Temple's bound with a proved gap for an 11-site piece of the triangular lattice in the Hubbard model

The sites, with one orbital each, lie on a triangular grid:

   1   2   3
 4   5   6   7   8
   9  10  11

The 20 nearest-neighbour bonds are 1–2–3, 4–5–6–7–8, 9–10–11, 1–4, 1–5, 2–5, 2–6, 3–6, 3–7, 4–9, 5–9, 5–10, 6–10, 6–11 and 7–11. The Hamiltonian is H = −t Σ hᵢⱼ + U Σ nᵢ↑nᵢ↓, where hᵢⱼ = Σσ (c†ᵢσ cⱼσ + h.c.) hops along a bond. Here t = −1 and U = 1, so energies are in units of |t|.

With six electrons and total spin 1, this finite lattice model has 13,068 multiplets, with energies E₀ ≤ E₁ ≤ …. We bound E₀ from both sides, using only products of the Hamiltonian with vectors.

Bounds are rounded outwards: lower ones (including Temple's ρ) down, and upper ones (the mean energies) up. Differences and percentages come from the printed numbers.

Temple's inequality says that a state with mean energy m and variance σ² gives E₀ ≥ m − σ²/(ρ − m), provided that m < ρ ≤ E₁. It follows from ⟨(H − E₀)(H − ρ)⟩ ≥ 0. A Ritz value for E₁ is an upper bound, so it can't serve as ρ. But the repulsion is positive, so no level Eⱼ falls as U grows, and at U = 0 all are known. The one-electron levels are −2.2415, −2, −1.5284, −1.4142, −1.1470, −0.2964, 0, 0.6969, 1.4142, 2.3865 and 4.1298. Listing their occupations from the lowest up, the free triplets begin:

level | occupations | energy
E₀ | 2211 | −11.4256
E₁ | 22101 | −11.1584
E₂ | 22011 | −11.0442
E₃ | 2121 | −10.9540
E₄ | 2112 | −10.8398
E₅ | 1221 | −10.7125
E₆ | 21201 | −10.6868
E₇ | 1212 | −10.5983
E₈–E₁₀ | 21111 | −10.5726
E₁₁ | 21021 | −10.4584
E₁₂ | 12201 | −10.4453
E₁₃–E₁₅ | 12111 | −10.3311

The free E₁ gives ρ = −11.159, but at U = 1 the best trial state has m = −10.741828, which is above it. So start from E₁₃ ≥ −10.332 and raise U in steps, with the start and the steps planned from the numerical low spectrum up to the final U. Eⱼ ≥ x means that at most j levels lie below x, so finding i of them in a window under x leaves at most j − i below the window, there and at all larger U. Residuals verify each value to 10⁻⁴ (0.7 s in all, without the planning).

U | known | eigenvalues found below that | conclusion
0.1 | E₁₃ ≥ −10.332 | −10.3549, −10.3802 | E₁₁ ≥ −10.381
0.2 | E₁₁ ≥ −10.381 | −10.3906, −10.4367, −10.4471, −10.4502 | E₇ ≥ −10.451
0.3 | E₇ ≥ −10.451 | −10.4711, −10.4966 | E₅ ≥ −10.497
0.45 | E₅ ≥ −10.497 | −10.5138 | E₄ ≥ −10.514
0.6 | E₄ ≥ −10.514 | −10.5229, −10.5694 | E₂ ≥ −10.570
0.7 | E₂ ≥ −10.570 | −10.6061 | E₁ ≥ −10.607

So ρ = −10.607 is valid at U = 1, whereas such a chain from E₇ or E₁₁ is estimated to end near −10.75 or −10.68. The trial states are Lanczos vectors grown from the free ground triplet, which has Σ⟨nᵢ↑nᵢ↓⟩ = 2×0.043 + 2×0.076 + 2×0.050 + 0.028 + 0.169 + 0.156 + 0.093 + 0.006 = 0.790, and so m ≈ −11.4256 + 1×0.790. The tridiagonal matrix begins with −10.63, −4.73, −3.07, −2.43, 1.07 on its diagonal and 0.66, 3.19, 3.83, 4.08 beside it. Lehmann's bound is Temple's for the vector of the same Krylov space that makes it highest. Widths are shares of the 0.107 that m gains in all.

Lanczos steps | m ≥ E₀ | σ² | ρ − m | Temple | width | Lehmann | width
0 | −10.635 | 0.433 | 0.028 | −26.1 | 14453% | −26.1 | 14453%
1 | −10.707 | 0.122 | 0.100 | −11.93 | 1143% | −11.69 | 919%
2 | −10.727 | 0.0494 | 0.120 | −11.14 | 386% | −11.01 | 264%
3 | −10.7361 | 0.0236 | 0.1291 | −10.92 | 172% | −10.85 | 106%
4 | −10.738 | 0.0113 | 0.131 | −10.825 | 81% | −10.786 | 45%
6 | −10.7408 | 0.00268 | 0.1338 | −10.761 | 19% | −10.7507 | 9.3%
8 | −10.7414 | 0.00117 | 0.1344 | −10.7502 | 8.2% | −10.7446 | 3.0%
10 | −10.74168 | 0.000443 | 0.13468 | −10.7450 | 3.1% | −10.7428 | 1.0%
12 | −10.74177 | 0.000172 | 0.13477 | −10.7431 | 1.2% | −10.74222 | 0.42%
15 | −10.741818 | 0.000037 | 0.134818 | −10.74210 | 0.26% | −10.741915 | 0.091%
20 | −10.741828 | 0.0000019 | 0.134828 | −10.741843 | 0.014% | −10.741835 | 0.0065%

Taking E₀ ≈ −10.741828, after three steps the upper bound is off by 0.0057 and Temple's by 0.18. The inequality allows the admixed states to sit at ρ, 0.135 above E₀, while their typical excitation energy σ²/(m − E₀) is 0.0236/0.0057 ≈ 4.1. The numerical E₁ ≈ −10.407 in place of ρ would narrow Temple's last bracket by a factor of 2.48. Temple's last bound is −10.741843, and Lehmann's best gives −10.741835 ≤ E₀ ≤ −10.741828. This triplet is nondegenerate, with the next at least 0.134828 higher.